A stack of three layers of electrons

Fermions with the Coulomb interaction fill parallel planes, each with density 1/(πr_s²) and a neutralizing background in that plane, with no tunnelling. In Hartree units, we bound the ground-state energy per particle, ε, for d = 20, 50 and 80.

Layer | Height z | Charge | r_s | Flavours | Principal masses
1 | 0 | −1 | 60 | 2 | 1, 5
2 | d | −1 | 40 | 4 | 1
3 | 2d | −1 | 40 | 4 | 2, 18

Bounds on ε are rounded outwards (lower ones down, upper ones up). Gaps and the trial's gain come from the printed numbers.

A layer with ν flavours has kinetic energy at least t = 1/(ν m r_s²), and its Fermi sea has the exchange energy −8/(3π√ν r_s), with m the masses' geometric mean and exchange reduced by the ellipse. From above, each layer is independently a sea, a polarized sea or a crystal (a polarized determinant of Gaussians on a triangular lattice). Let x be its share of the particles.

Layer | Share x | t | Exchange | Best state | Kinetic | Potential
1 | 4/22 | 0.0000621 | −0.00961 | crystal | 0.000751 | −0.01766
2 | 9/22 | 0.000156 | −0.0106 | crystal | 0.00205 | −0.02602
3 | 9/22 | 0.0000260 | −0.00986 | crystal | 0.000910 | −0.02666
So Σxt = 0.00009 and ε ≤ −0.0234.

From below (Onsager, Lieb–Narnhofer), smear each charge of layer i, and its background, over a ball of radius Rᵢ, and let zᵢⱼ be the layers' distances. By Newton's theorem that can only lower repulsion. The smeared energy is positive, once the self-energies 3x/(5R) are added. A sheet's potential is −2πn|z|, so unsmearing the backgrounds costs xᵢ⟨|zᵢⱼ + h − h′| − zᵢⱼ⟩/r_s,j² for each ordered pair of layers, h and h′ being heights in their balls. Within a layer that's 18xR/(35r_s²). For hollow shells 3/5 and 18/35 become 1/2 and 2/3.

d = 20 | 1 | 2 | 3
R | 37 | 31 | 33
R/r_s | 0.62 | 0.78 | 0.83
self-energy | 0.00295 | 0.00792 | 0.00744
own background | 0.00096 | 0.00408 | 0.00434
The overlap 2–3 (31 + 33 > 20) costs 0.00177, 1–2 (37 + 31 > 20) costs 0.00095 and 1–3 (37 + 33 > 40) costs 0.00010. So ε ≥ 0.00009 − 0.01831 − 0.00938 − 0.00282, which certifies −0.0305.

d = 50 | 1 | 2 | 3
R | 53 | 39 | 41
R/r_s | 0.88 | 0.98 | 1.0
self-energy | 0.00206 | 0.00629 | 0.00599
own background | 0.00138 | 0.00513 | 0.00539
The overlap 1–2 (53 + 39 > 50) costs 0.00018 and 2–3 (39 + 41 > 50) costs 0.00014. So ε ≥ 0.00009 − 0.01434 − 0.01190 − 0.00032, which certifies −0.0265.

d = 80 | 1 | 2 | 3
R | 63 | 43 | 43
R/r_s | 1.1 | 1.1 | 1.1
self-energy | 0.00173 | 0.00571 | 0.00571
own background | 0.00164 | 0.00565 | 0.00565
The overlap 1–2 (63 + 43 > 80) costs 0.00001. The remaining overlap 2–3 costs less than 0.00001. So ε ≥ 0.00009 − 0.01315 − 0.01294 − 0.00002, which certifies −0.0261.

ε ≥ | d = 20 | d = 50 | d = 80
equal shells | −0.0320 (R = 26) | −0.0277 (R = 33) | −0.0273 (R = 37)
unequal shells | −0.0319 | −0.0275 | −0.0271
unequal balls | −0.0305 | −0.0265 | −0.0261
best gap/0.0235, the trial's gain over Σxt | 30% | 13% | 11%